Width of the third band of the optical superlattice cos 2x − 1.5 cos 6x

An atom on the infinite line has H = −d²/dx² + V with V = cos 2x − 1.5 cos 6x, of period π, in recoil units. Bound the width of band 3, counting the lowest as 1.

Bounds are rounded outwards (lower ones down, upper ones up). Percentages, and bounds on the width for this V, come from the printed numbers.

V is even, so by Floquet theory gap n lies between the levels aₙ and bₙ that grow out of cos nx and sin nx. Band 3 runs from max(a₂, b₂) to min(a₃, b₃), and bounding all four as below shows that these are a₂ and a₃. Subdividing the period proves V ≥ v = −2.03, against −2.5 from the amplitudes alone.

a₂ is the second level among 1, cos 2x, cos 4x, …, where
V × 1 = cos 2x − 1.5 cos 6x
V cos 2x = 0.5 − 0.25 cos 4x − 0.75 cos 8x
V cos 4x = −0.25 cos 2x + 0.5 cos 6x − 0.75 cos 10x
Twice the mean of f(H − E)g, for f and g up to cos 4x, is the matrix

  [−2E, 1, 0]
  [1, 4 − E, −0.25]
  [0, −0.25, 16 − E]

At E = 4.117 its pivots in Gaussian elimination (exact in sign) are −8.23, 0.00445 and −2.17. As two are negative, min–max gives a₂ < 4.117. On the omitted waves H − E ≥ q² + v − E, where q ≥ 6 is the wave number. So the Schur complement is at least the matrix minus Σ uuᵀ/(q² + v − E), with u each wave's column of couplings. For the lower bound take E = 4.105:

omitted | u | denominator
cos 6x | (−1.5, 0, 0.5) | 36 − 2.03 − 4.105 = 29.865
cos 8x | (0, −0.75, 0) | 64 − 2.03 − 4.105 = 57.865
cos 10x | (0, 0, −0.75) | 100 − 2.03 − 4.105 = 93.865

The entries that change are
(1, 1): −8.21 − 2.25/29.865 ≈ −8.285339
(1, 3): 0 + 0.75/29.865 ≈ 0.025113
(2, 2): −0.105 − 0.5625/57.865 ≈ −0.114721
(3, 3): 11.895 − 0.25/29.865 − 0.5625/93.865 ≈ 11.880636

The pivots become −8.29, 0.00597 and 1.67. As only one is negative, a₂ ≥ 4.105.

a₃ is the second level among cos x, cos 3x, cos 5x, …, where
V cos x = 0.5 cos x + 0.5 cos 3x − 0.75 cos 5x − 0.75 cos 7x
V cos 3x = 0.5 cos x − 0.75 cos 3x + 0.5 cos 5x − 0.75 cos 9x
V cos 5x = −0.75 cos x + 0.5 cos 3x + 0.5 cos 7x − 0.75 cos 11x
Up to cos 5x the matrix is

  [1.5 − E, 0.5, −0.75]
  [0.5, 8.25 − E, 0.5]
  [−0.75, 0.5, 25 − E]

At E = 8.276 its pivots are −6.78, 0.0109 and −1.34. As two are negative, a₃ < 8.276. For the lower bound take E = 8.267:

omitted | u | denominator
cos 7x | (−0.75, 0, 0.5) | 49 − 2.03 − 8.267 = 38.703
cos 9x | (0, −0.75, 0) | 81 − 2.03 − 8.267 = 70.703
cos 11x | (0, 0, −0.75) | 121 − 2.03 − 8.267 = 110.703

The entries that change are
(1, 1): −6.767 − 0.5625/38.703 ≈ −6.781534
(1, 3): −0.75 + 0.375/38.703 ≈ −0.740311
(2, 2): −0.017 − 0.5625/70.703 ≈ −0.024956
(3, 3): 16.733 − 0.25/38.703 − 0.5625/110.703 ≈ 16.721459

The pivots become −6.78, 0.0119 and 0.143. As only one is negative, a₃ ≥ 8.267.

So 4.15 ≤ a₃ − a₂ ≤ 4.171. With other numbers of waves in each sector:

waves | a₂ | a₃ | uncertainty/width | time
2 | [4.104, 4.122] | [8.265, 8.287] | 0.96% | 2 ms
3 | [4.105, 4.117] | [8.2671, 8.2752] | 0.48% | 7 ms
4 | [4.1059, 4.1154] | [8.2671, 8.2751] | 0.42% | 5 ms
5 | [4.1062612, 4.1062627] | [8.2673423, 8.2673483] | 0.00018% | 2 ms

The width therefore lies in [4.1610796, 4.1610871], about 83% of the free value 9 − 4.

A band's Wannier function is centred on x = 0 if its two edges have the same parity, and on π/2 otherwise (Kohn, Zak). Certified with up to 24 waves, and rounded outwards:

band | bottom | top | centre
1 | a₀ ≥ −0.1521 | b₁ ≤ 0.4398 | π/2
2 | a₁ ≥ 1.4257 | b₂ ≤ 3.8618 | π/2
3 | a₂ ≥ 4.1062 | a₃ ≤ 8.2674 | 0
4 | b₃ ≥ 9.7499 | a₄ ≤ 15.9861 | π/2
5 | b₄ ≥ 16.1095 | a₅ ≤ 25.0207 | π/2

Changing one amplitude:

amplitude of cos 6x | width of band 3
1.5 | [4.27, 4.28]
0 | [4.91, 4.92]
−0.75 | [4.52, 4.53]
−1.5 | [4.16, 4.17]
−3 | [3.50, 3.51]
−4.5 | [2.93, 2.94]